A one-dimensional cluster A₂B₂ with contact forces

The real line holds two bosons A of mass 4 and two bosons B of mass 5. H = Σpᵢ²/2mᵢ + Σgᵢⱼδ(xᵢ − xⱼ) over six pairs (ħ = 1), where g(AA) = −3, g(AB) = −1 and g(BB) = −1. Is A₂B₂ stable, and where is the bottom E of its spectrum?

Decimal bounds, including those on the margin of stability, are rounded outwards (lower ones down, upper ones up). Percentages come from the printed bounds.

A pair of reduced mass μ has the cusp exp(−κ|x|), with κ = −μg: κ(AA) = 3 × 2 = 6, κ(AB) = 1 × 20/9 = 20/9 and κ(BB) = 1 × 5/2 = 5/2. So A₂ is bound at −½ × 6 × 3 = −9, AB is bound at −½ × 20/9 × 1 = −10/9 and B₂ is bound at −½ × 5/2 × 1 = −5/4.

Hall–Post: the internal kinetic energy is the sum of the pairs' relative ones with weights (mᵢ + mⱼ)/18, and each weight divides that pair's energy. That gives E ≥ −9/(4/9) − 4 × (10/9)/(1/2) − (5/4)/(5/9) = −565/18 ≥ −31.3889.

Barta: E is at least the least Hψ/ψ of any positive ψ. The product ψ of the six cusps cancels every δ, and decays in each gap at the rate a = Σκ of the pairs spanning it. With vᵢ = −∂ᵢ ln ψ/mᵢ, the four orderings up to reflection have
ordering | a | v | Hψ/ψ = −Σ½mv² | probability
AABB | 94/9, 80/9, 125/18 | −47/18, 7/18, 7/18, 25/18 | −2209/162 − 49/162 − 245/648 − 3125/648 = −689/36 | 0.4113
ABAB | 94/9, 233/18, 125/18 | −47/18, −1/2, 3/2, 25/18 | −2209/162 − 5/8 − 9/2 − 3125/648 = −283/12 | 0.2824
ABBA | 94/9, 233/18, 94/9 | −47/18, −1/2, 1/2, 47/18 | −2209/162 − 5/8 − 5/8 − 2209/162 = −9241/324 | 0.0939
BAAB | 125/18, 233/18, 125/18 | −25/18, −3/2, 3/2, 25/18 | −3125/648 − 9/2 − 9/2 − 3125/648 = −6041/324 | 0.2124
The least value, in ABBA, proves E ≥ −9241/324 ≥ −28.5217. The probabilities go as 1/Πa, halved for ABBA and BAAB with no separate mirror image, and averaging with their unrounded values gives E ≤ −21.1702.

The v need not be a gradient. Squaring ∂ᵢ + mᵢvᵢ proves E ≥ −max Σ½mv² whenever the separation speeds of two neighbours, before and after their exchange, add up to at least −2g: 6 for AA, 2 for AB and 2 for BB. The optimum rounds to this, with v reversed and negated in mirror images.
ordering | v | Σ½mv²
AABB | −2.74, 0.26, 0.5, 1.5 | 21.4004
ABAB | −2.45, −0.52, 1.24, 1.5 | 21.3812
ABBA | −2.24, −0.5, 0.5, 2.24 | 21.3204
BAAB | −1.57, −1.5, 1.5, 1.57 | 21.3245
In AABB, for instance, AA has 2 × 3 = 6, AB has 0.24 + 1.76 = 2 with ABAB and BB has 2 × 1 = 2. Hence E ≥ −21.4004.

For an upper bound, let the rate in a gap depend freely on the two groups that it separates: a = 10.3 for A–AB₂, 7.4 for B–A₂B, 9.5 for A₂–B₂ and 13 for AB–AB.
ordering | probability | v | Σ½mv² | contacts Σga
AABB | 0.3997 | −2.575, 0.2, 0.42, 1.48 | 19.26 | −30.9 − 9.5 − 7.4 = −47.8
ABAB | 0.2921 | −2.575, −0.54, 1.4, 1.48 | 23.39 | −10.3 − 13 − 7.4 = −30.7
ABBA | 0.1049 | −2.575, −0.54, 0.54, 2.575 | 27.98 | −10.3 − 13 − 10.3 = −33.6
BAAB | 0.2033 | −1.48, −1.4, 1.4, 1.48 | 18.79 | −7.4 − 39 − 7.4 = −53.8
The unrounded entries give E ≤ −21.2505, and sums of 3, 8 and 24 such functions, with identical particles told apart and then symmetrized, give −21.2707, −21.2996 and −21.3046 (1.0 s).

Against E ≤ −21.3046, relative gaps are 47% for Hall–Post, 34% for Barta and 0.31% for the unrounded v, whose bound is −21.3700 (10 ms). Uncertified, the optimum's multipliers (and the trial state) give probability 0.380 (0.388) to AABB, 0.304 (0.296) to ABAB and 0.189 (0.200) to BAAB, the trial state's three likeliest orderings, while ⟨δ⟩ is 6.80 (6.76) for AA, 4.52 (4.50) for AB and 4.29 (4.32) for BB.

The same bound on the fragments gives thresholds of at least −13.3180 for B + A₂B, −41/4 for A₂ + B₂, at least −4.6286 for A + AB₂ and −20/9 for AB + AB. So A₂B₂ is stable, by at least 7.9866, or about 37% of |E|.